Entropy of a five-colour plaquette model on the square lattice

Each site of the infinite square lattice has one of the colours a, b, c, d, e. Counting the distinct colours in it, each 2×2 block has Boltzmann weight 1 with one colour or three colours; and is otherwise forbidden. Bound κ = lim Z^(1/N), where Z sums these weights on a rectangle of N sites with free boundaries. The entropy per site is ln κ.

Bounds are rounded outwards (lower ones down, upper ones up). Gaps and percentages come from the printed numbers.

Let λₙ and μₙ be the growth factors of Z per row on an open strip and on a cylinder, with rows of n sites. Building Z column by column instead uses a matrix S that is symmetric, because the weights are mirror symmetric. Rayleigh's principle for S, with half of a strip as trial vector, gives κ^(n−m) ≥ λₙ/λₘ for odd m < n, and tr Sⁿ gives κⁿ ≤ μₙ for even n (Calkin–Wilf).

Each growth factor is the top eigenvalue of a transfer matrix T. Rows equivalent under spatial symmetry or any permutation of the states form one class. Entry (i, j) sums the weights of all rows of class j that can follow one of class i. Rows that are forbidden, or that nothing can follow, are left out.

Strip of 1, on a alone: λ₁ = 5.
Strip of 2, on aa, ab: T = [1 12; 3 12], so λ₂ = (13 + √265)/2 ≈ 14.639. Closing it changes nothing, so μ₂ = λ₂.
Strip of 3, on aaa, aab, aba, abc: T = [1 0 12 24; 0 12 6 21; 3 12 12 18; 2 14 6 23] maps (6, 6, 7, 7) to (258, 261, 300, 299), so 299/7 ≤ λ₃ ≤ 261/6. Numerically, λ₃ ≈ 42.956.
Cylinder of 3, on aaa, aab, abc: T = [1 0 24; 0 9 12; 2 12 14], so μ₃ = 25.
Strip of 4, on aaaa, aaab, aaba, aabb, aabc, abab, abac, abba, abbc, abca, abcd: T = [1 0 0 0 0 12 48 0 0 24 24; 0 3 9 0 18 6 33 0 0 12 30; 0 9 6 3 9 6 30 3 15 12 24; 0 0 6 0 12 0 18 6 21 12 24; 0 6 3 2 19 4 23 6 15 13 26; 3 12 12 0 24 12 36 6 6 0 24; 2 11 10 3 23 6 32 3 11 14 20; 0 0 6 6 36 6 18 3 6 12 24; 0 0 10 7 30 2 22 2 7 13 24; 2 8 8 4 26 0 28 4 13 14 28; 1 10 8 4 26 4 20 4 12 14 32] maps (7, 7, 7, 6, 7, 8, 8, 7, 7, 8, 8) to (871, 858, 888, 747, 883, 1017, 1014, 873, 873, 1011, 1011), so 858/7 ≤ λ₄ ≤ 1017/8. Numerically, λ₄ ≈ 126.03.
Cylinder of 4, on aaaa, aaab, aabb, aabc, abab, abac, abcd: T = [1 0 0 0 12 48 24; 0 12 0 12 6 27 18; 0 0 6 36 0 6 12; 0 4 6 31 0 14 16; 3 24 0 0 12 36 24; 2 18 2 28 6 25 6; 1 12 4 32 4 6 24] maps (22, 18, 12, 15, 25, 20, 18) to (1714, 1410, 948, 1177, 1950, 1570, 1418), so 1714/22 ≤ μ₄ ≤ 948/12. Numerically, μ₄ ≈ 78.500.

Each eigenvalue lies between a Rayleigh quotient and the largest ratio (Tv)ᵢ/vᵢ of a positive vector (Collatz–Wielandt), and what follows uses those enclosures unrounded, or the exact values. The table takes the best m, and gives the least gap so far in ln κ over the entropy, Δ ≈ 1.08 per site. The time at n = 5 includes finding μ₅.
n | m | κ ≥ | κ ≤ | gap/Δ | time
2 | 1 | 2.9278 | 3.8262 | 25% | <0.01 s
3 | 1 | 2.9310 | – | 25% | <0.01 s
4 | 3 | 2.9339 | 2.9766 | 1.3% | 0.02 s
5 | 3 | 2.9340 | – | 1.3% | 0.08 s
6 | 5 | 2.9340 | 2.9363 | 0.073% | 0.4 s
7 | 5 | 2.9340 | – | 0.073% | 0.5 s
8 | 7 | 2.93409 | 2.93423 | 0.0044% | 17 s

Parity matters here: λ₃/λ₂ = 2.934244 exceeds κ and μ₃^(1/3) = 2.924 is below κ.

Altogether 1.076397 ≤ ln κ ≤ 1.076446. Averaging each interaction independently, like Pauling, gives κ ≈ 5 × 73/125 = 2.9200, whose logarithm lies 0.45% of Δ below the lower bound.